Certifying the spin gap of a C₁₁H₁₁ anion with one hexagon in the Hubbard model

The neutral parent is C₁₁H₁₁, with the SMILES [CH2]C1=CC=CC(=C)C1=CC=C. Its 11 carbons, numbered in that order, have one π orbital each, and the 11 bonds are 1–2–…–7, 8–9–10–11, 2–8 and 6–8. The Hamiltonian is H = −t Σ hᵢⱼ + U Σ nᵢ↑nᵢ↓, where hᵢⱼ = Σσ (c†ᵢσ cⱼσ + h.c.) hops along a bond. Here t = 1 and U = 1.5, so energies are in units of t.

For 12 π electrons in this finite lattice model, E(S) is the lowest energy with total spin S. Which spin lies lowest, and by how much?

Bounds are rounded outwards (lower ones down, upper ones up). Gaps and percentages come from the rounded numbers.

The Hückel levels are ±2.296, ±1.551, ±1.414, ±1.092, ±0.364 and 0, so 12 free electrons close a shell below a gap of 0.364. Atom by atom, the frontier orbitals are (0.50, 0, −0.50, 0, 0.50, 0, −0.50, 0, 0, 0, 0) at 0 and (0.42, −0.15, −0.03, 0.16, −0.03, −0.15, 0.42, −0.34, 0.43, 0.18, −0.49) at 0.364. The table has the first four of the six possible spins.

S | multiplets | free electrons | E(S) ≤ (Lanczos vector)
0 | 60,984 | −13.43 | −8.961
1 | 98,010 | −13.07 | −8.771
2 | 45,375 | −11.61 | −7.706
3 | 8,470 | −9.11 | −5.753

The trial states suggest Δ = E(1) − E(0) ≈ 0.190, but a positive lower bound on Δ needs a lower bound on E(1) above −8.961. We minimize ⟨H⟩ over moments for which ⟨A†B⟩ is a positive semidefinite matrix, and verify the dual solution in interval arithmetic. The sector enters as ⟨A†Z⟩ = 0 for Z = Σnᵢ − 12 and the total Sᶻ − S and S⁺, which annihilate a multiplet's top state. Moments are averaged over the symmetry (1↔7, 2↔6, 3↔5). Rung 0 draws A and B from 1, cᵢσ, nᵢ, nᵢ↑nᵢ↓, cᵢ↑cᵢ↓ and the spins Sᵢ, and each later rung adds a family, all together with adjoints, spin-rotated images and i ↔ j.

rung | added | moments | seconds | E(0) ≥ | E(1) ≥ | Δ ≥ | Δ ≤
0 | – | 251 and 457 | 0.5 | −11.933 | −11.570 | −2.609 | 3.162
1 | nᵢ↓cᵢ↑ on the 11 atoms | 350 and 655 | 0.6 | −9.404 | −9.108 | −0.147 | 0.633
2 | Sᶻᵢcⱼ↑ + S⁻ᵢcⱼ↓ on the 11 bonds | 679 and 1336 | 2.7 | −9.182 | −8.927 | 0.034 | 0.411
3 | Sᶻᵢcₖ↑ + S⁻ᵢcₖ↓ on the 14 pairs i, k two bonds apart | 1343 and 2806 | 18 | −9.080 | −8.878 | 0.083 | 0.309
4 | c†ᵢσ cⱼσ′ and cᵢσ cⱼσ′ on the 11 bonds | 1659 and 3643 | 37 | −9.078 | −8.875 | 0.086 | 0.307

Rung 2 is the first to prove Δ > 0, and the last bracket is 116% as wide as the expected gap. For the other spins, rung 1 without the condition on S⁺ gives E(S) ≥ −8.064 for all S ≥ 2. So the ground state is a singlet, and these bounds put every other spin at least 0.086 higher. The differences of each rung's two lower bounds, 0.296, 0.255, 0.202 and 0.203 from rung 1 on, are only estimates. At rung 2, a rotation-invariant mixture with only ⟨S²⟩ ≥ 2 has 679 moments and gives E(1) ≥ −9.182, a loss of 0.255. Keeping Sᶻ = 1 but dropping the condition on S⁺ gives −8.927, with no loss at these digits.

Some uncertified moments at rung 4, beside the symmetry-averaged trial states', are:

moment | S = 0, optimum | S = 0, trial | S = 1, optimum | S = 1, trial
⟨Sᶻ₁⟩ | 0.000 | 0.000 | 0.248 | 0.262
⟨Sᶻ₂⟩ | 0.000 | 0.000 | −0.012 | −0.023
⟨Sᶻ₃⟩ | 0.000 | 0.000 | 0.131 | 0.144
⟨Sᶻ₄⟩ | 0.000 | 0.000 | −0.006 | −0.023
⟨Sᶻ₈⟩ | 0.000 | 0.000 | 0.043 | 0.041
⟨Sᶻ₉⟩ | 0.000 | 0.000 | 0.094 | 0.093
⟨Sᶻ₁₀⟩ | 0.000 | 0.000 | −0.011 | −0.018
⟨Sᶻ₁₁⟩ | 0.000 | 0.000 | 0.144 | 0.141
⟨h₁₂⟩ | 1.319 | 1.360 | 1.214 | 1.223
⟨h₂₃⟩ | 1.022 | 1.018 | 1.037 | 1.040
⟨h₂₈⟩ | 0.850 | 0.817 | 0.911 | 0.913
⟨h₃₄⟩ | 1.287 | 1.295 | 1.262 | 1.276
⟨h₈₉⟩ | 1.317 | 1.378 | 1.142 | 1.146
⟨h₉,₁₀⟩ | 1.027 | 0.975 | 1.127 | 1.115
⟨h₁₀,₁₁⟩ | 1.573 | 1.627 | 1.465 | 1.493
electrons per orbital at −0.364 | 1.905 | 1.903 | 1.893 | 1.948
electrons per orbital at 0.000 | 1.713 | 1.906 | 1.058 | 1.006
electrons per orbital at 0.364 | 0.323 | 0.156 | 0.956 | 1.009
electrons per orbital at 1.092 | 0.055 | 0.048 | 0.082 | 0.054

For other values of U the first rungs give these lower bounds on Δ.

U | E(0) ≤ | E(1) ≤ | difference | rung 1 | rung 2
1 | −10.344 | −10.111 | 0.233 | 0.063 | 0.152
2 | −7.677 | −7.518 | 0.159 | −0.360 | −0.082
4 | −3.378 | −3.291 | 0.087 | −1.048 | −0.464
8 | 2.810 | 2.838 | 0.028 | −1.597 | −0.774
16 | 12.226 | 12.225 | −0.001 | −1.756 | −0.844